Relaxation rate of a facilitated spin chain with a softened constraint

In equilibrium the sites of an infinite chain independently hold 0 or 1, with probabilities 2/3 and 1/3. Site i is redrawn at rate 1 if at least one of the sets {i − 1} and {i + 1, i + 2} holds only 1's, and at rate 1/10 otherwise. Bound the generator's gap Δ.

All bounds are rounded outwards (lower ones down, upper ones up). The percentage width comes from the printed bounds, as does the percentage after “at least”, which is rounded down.

Minus the generator is H = Σhᵢ, where hᵢ = g(1 − average over site i), and the rate g depends on the context, which is written with a dot for that site. Comparison with independent sites gives Δ ≥ 1/10.

On 2 free sites (in parentheses) between fixed ones, the nonzero blocks of H are
0(00,01,10,11)00 (and 1 more with this spectrum): [[2,−1,−1,0], [−2,3,0,−1], [−2,0,12,−10], [0,−2,−20,22]]/30, characteristic polynomial x(10x − 1)(50x² − 60x + 7), eigenvalues 0, 1/10, (6 − √22)/10, (6 + √22)/10
0(00,01,10,11)10: [[2,−1,−1,0], [−2,12,0,−10], [−2,0,12,−10], [0,−20,−20,40]]/30, characteristic polynomial x(5x − 2)(5x² − 9x + 1), eigenvalues 0, (9 − √61)/10, 2/5, (9 + √61)/10
0(00,01,10,11)11 (and 3 more with this spectrum): [[11,−10,−1,0], [−20,30,0,−10], [−2,0,12,−10], [0,−20,−20,40]]/30, characteristic polynomial x(x − 1)(10x² − 21x + 5), eigenvalues 0, (21 − √241)/20, 1, (21 + √241)/20
1(00,01,10,11)11: [[2,−1,−1,0], [−2,3,0,−1], [−2,0,3,−1], [0,−2,−2,4]]/3, eigenvalues 0, 1 (×2), 2

On 3 free sites, the slowest blocks of H are
0(000,001,010,011,100,101,110,111)00 (and 1 more with this spectrum): [[3,−1,−1,0,−1,0,0,0], [−2,4,0,−1,0,−1,0,0], [−2,0,13,−10,0,0,−1,0], [0,−2,−20,32,0,0,0,−10], [−2,0,0,0,13,−1,−10,0], [0,−2,0,0,−2,14,0,−10], [0,0,−2,0,−20,0,32,−10], [0,0,0,−20,0,−20,−20,60]]/30, characteristic polynomial x(5x − 1)(10x − 13)(2500x⁵ − 10500x⁴ + 12775x³ − 5465x² + 874x − 46), eigenvalues 0, 0.117, 0.153, 1/5, 0.385, …
0(000,001,010,011,100,101,110,111)10: [[3,−1,−1,0,−1,0,0,0], [−2,13,0,−10,0,−1,0,0], [−2,0,13,−10,0,0,−1,0], [0,−20,−20,50,0,0,0,−10], [−2,0,0,0,13,−1,−10,0], [0,−2,0,0,−2,14,0,−10], [0,0,−2,0,−20,0,32,−10], [0,0,0,−20,0,−20,−20,60]]/30, eigenvalues 0, 0.133, 0.177, 0.372, 0.450, …

A short certificate, checked exactly, is M = 0.3{h₁,h₂} + 0.43{h₂,h₃} + 0.27{h₃,h₄} + 0.25{h₁,h₃} + 0.75{h₂,h₄} + {h₁,h₄} + ΣᵢΣ_P aᵢ(P) g(P) Pᵢ ≥ 0, where h = Σg(P) P, with one projector P for each context:
context | g | a₁, a₂, a₃, a₄ | g − Σa
0·00 | 1/10 | 0.03, −0.03, 0.02, −0.03 | 0.11
0·01 | 1/10 | −0.05, 0.06, 0, −0.02 | 0.11
0·10 | 1/10 | −0.24, 0.3, −0.04, −0.03 | 0.11
0·11 | 1 | 0.25, 0.45, 0.19, 0 | 0.11
1·00 | 1 | 0.1, 0.25, 0.4, 0.14 | 0.11
1·01 | 1 | 0, 0.35, 0.4, 0.14 | 0.11
1·10 | 1 | 0.2, 0.15, 0.35, 0.19 | 0.11
1·11 | 1 | 0, 0.3, 0.4, 0.19 | 0.11
The anticommutators have total weight 1 at each distance up to 3, as in H², and farther terms commute and have products ≥ 0. So the translates of M add up to at most H² − 0.11H, and Δ ≥ 0.11.

Upper bounds. A test function Σₓe^(ikx)uₓ gives Δ ≤ f/S, its Dirichlet form over its variance, per site. Below, [w] is 1 where the string w occurs and 0 elsewhere. For u = [0000] at k = 0, f sums probability × rate × |change|² over one direction of each move that contributes: 000(1→0)000 64/2187 × 1/15 × 16; 000(1→0)001 32/2187 × 1/15 × 9; 000(1→0)01 16/729 × 1/15 × 4; 000(1→0)10 16/729 × 1/15 × 1; 000(1→0)11 8/729 × 2/3 × 1; 100(1→0)000 32/2187 × 1/15 × 9; 100(1→0)001 16/2187 × 1/15 × 4; 100(1→0)01 8/729 × 1/15 × 1; 10(1→0)000 16/729 × 1/15 × 4; 10(1→0)001 8/729 × 1/15 × 1; 1(1→0)000 8/243 × 2/3 × 1. S is the Fourier sum of the covariances at all distances, and both come from unrounded values. The best few distinct bounds from each length of string, with k the best multiple of π/2 or π/3 for each u:
u | mean | covariance at distance 0, 1, … | k | S | f | Δ ≤
[0] | 2/3 | 2/9 | 0 | 2/9 | 14/135 | 7/15
[00] | 4/9 | 20/81, 8/81 | 0 | 4/9 | 44/405 | 11/45
[01] | 2/9 | 14/81, −4/81 | π | 22/81 | 46/405 | 23/55
[000] | 8/27 | 152/729, 80/729, 32/729 | 0 | 376/729 | 76/729 | 19/94
[001] | 4/27 | 92/729, −16/729, −16/729 | π/2 | 124/729 | 232/3645 | 58/155
[0000] | 16/81 | 1040/6561, 608/6561, 320/6561, 128/6561 | 0 | 3152/6561 | 3104/32805 | 194/985
[00000] | 32/243 | 0.114, 0.0704, 0.0412, 0.0217, … | 0 | 7840/19683 | 4816/59049 | 43/210
[000000] | 64/729 | 0.0801, 0.0508, 0.0313, 0.0183, … | 0 | 0.308 | 0.0675 | 0.220
Optimizing u on 2, 3, 7, 9 sites (2, 4, 64, 256 parameters, 0.3 s) gives Δ ≤ 0.223, 0.193, 0.17796, 0.17792 at k = 0.

Lower bounds. Let εₘ be the least nonzero level of m consecutive terms with the worst fixed boundary. Terms more than 2 apart commute, so their products are ≥ 0, and ‖h‖ ≤ 1. Squaring the block and adding its translates, as Knabe did, then gives Δ ≥ (mεₘ − 2²)/(m − 2), which no length below makes positive. More flexibly, a semidefinite program makes Σᵢⱼhᵢhⱼ/(m − |i − j|) − γΣhᵢ/m + Y⊗1 − 1⊗Y ≥ 0 on the block, where Y acts on the excited states of m − 1 terms, within each class of strings that they connect. Over all translates Y cancels and only distant products are missing, so H² ≥ γH and Δ ≥ γ.
m | largest matrix | εₘ ≥ | that boundary | unknowns in Y | γ | seconds
3 | 8 | 0.1170 | 0…00 | 48 | 0.0854 | 0.03
4 | 16 | 0.1293 | 0…00 | 224 | 0.1733 | 0.05
5 | 32 | 0.1343 | 0…00 | 960 | 0.17698 | 0.3
6 | 64 | 0.1353 | 0…00 | 3968 | 0.17774 | 11
7 | 128 | 0.1354 | 0…00 | – | not run | 0.04
8 | 256 | 0.1354 | 0…00 | – | not run | 0.2

What mattered at m = 5. Each version of that inequality is limited by a worst block state (uncertified), whose products at distance 0, 1, … add up to about the best γ, in units of its energy. With Y = 0 it has 76, 7, 17, <1, <1% of its energy on successive terms, whereas Y forces equal shares.
version | % of its energy in the leading contexts | products by distance | γ
Y = 0 | 0·00: 28, 0·11: 26, 0·10: 19, 0·01: 9, the rest: 18 | 0.4968, −0.0763, −0.4198, 0.0018, 0.0002 | 0.00263
no products beyond distance 2 | 0·00: 61, 1·00: 14, 0·01: 8, 0·11: 7, the rest: 10 | 0.334, −0.155, −0.022 | 0.156
full | 0·00: 68, 1·00: 14, 0·01: 8, 0·11: 5, the rest: 5 | 0.306, −0.162, 0.020, 0.011, 0.002 | 0.17698

So 0.17774 ≤ Δ ≤ 0.17792, a width of 0.10% of the upper bound. The level ε₈ ≤ 0.1355, with 66, 25, 7, 2, <1, <1, ≈0, ≈0% of its energy on successive terms (averaged over its degenerate states), lies at least 23% below Δ: the ends put it inside the bulk gap.